Temple and Schur bounds for Fe₃ as a sulfide-bridged linear trimer

All 3 sites are Fe³⁺ (s = 5/2). H = Σ J Sᵢ·Sⱼ over 3 bonds (model values, cm⁻¹):
J = 280 on 2–3
J = 250 on 1–2
J = 170 on 1–3
Bound E(S), the lowest energy of total spin S, and find the ground state's spin.

Bounds are rounded outwards (lower ones down, upper ones up), and the squared elements w and the terms of Schur's sum are rounded up. Errors and differences come from the printed numbers.

With S(…) summing spins, H is H₀ = 170 S₁·S₃ + 250 S(1,3)·S₂ plus V = 30 S₂·S₃. If S(1,3) has spin a, H₀ has Kambe's levels ε = −40 a(a+1) + 125 S(S+1) − 2581.25. Also 30 S₂·S₃ ≥ −30×(5/2)×(5/2 + 1) = −262.5.

By Weyl, a sector's nth level is at least its nth ε − 262.5; ρ is this bound for n = 2. Its first Kambe state has ⟨H⟩ = η ≥ E, where each bond of V adds J × projection factors × the dot product of the groups it joins. V's squared elements w to other states follow from 6j symbols, and only nonzero ones are listed. Temple gives E ≥ η − Σw/(ρ − η) if η < ρ. The Schur complement gives E ≥ L if L < ρ and Σ w/(ε − 262.5 − L) ≤ η − L.

S = 3/2, 4 multiplets: a = 4 at ε = −2912.5, 3 at −2592.5, 2 at −2352.5, 1 at −2192.5.
  η = −2912.5 + 30×(1/2)×(−25/2) = −3100, and ρ = −2855.
  To a = 3 at −2592.5: w = 30²×75/28 < 2411
  Temple: E ≥ −3100 − 2411/245 ≥ −3109.85.
  Schur: L = −3109.48 works, as 2411/254.48 ≤ 9.475 ≤ 9.48.

S = 1/2, 2 multiplets: a = 3 at ε = −2967.5, 2 at −2727.5.
  η = −2967.5 + 30×(1/2)×(−10) = −3117.5, and ρ = −2990.
  To a = 2 at −2727.5: w = 30²×27/16 < 1519
  Temple: E ≥ −3117.5 − 1519/127.5 ≥ −3129.42.
  Schur: L = −3128.47 works, as 1519/138.47 ≤ 10.97 ≤ 10.97.

Diagonalization certifies −3106.3777 ≤ E(3/2) ≤ −3106.3776. Errors from that upper end, relative to η − E ≈ −3100 + 3106.3776 = 6.3776, with Schur and Ritz keeping the lowest Kambe states exactly:
  Weyl: ≥ −3175 (1076%)
  Temple: ≥ −3109.85 (54%)
  1 state: ≥ −3109.48 (49%), ≤ −3100 (100%)
  2 states: ≥ −3106.427 (0.77%), ≤ −3106.24 (2.2%)
  3 states: ≥ −3106.3783 (0.011%), ≤ −3106.3758 (0.028%)
Second-order perturbation theory, −3100 − 2411/320 ≈ −3107.53, is too low by 18% of η − E.

For other spins Weyl gives E(5/2) ≥ −2950 from a = 5, E(7/2) ≥ −2075 from a = 5, E(9/2) ≥ −950 from a = 5, and no less for the rest. So S = 1/2 is lowest, by between −3106.3777 + 3117.5 = 11.1223 and −3106.3776 + 3128.47 = 22.0924 cm⁻¹.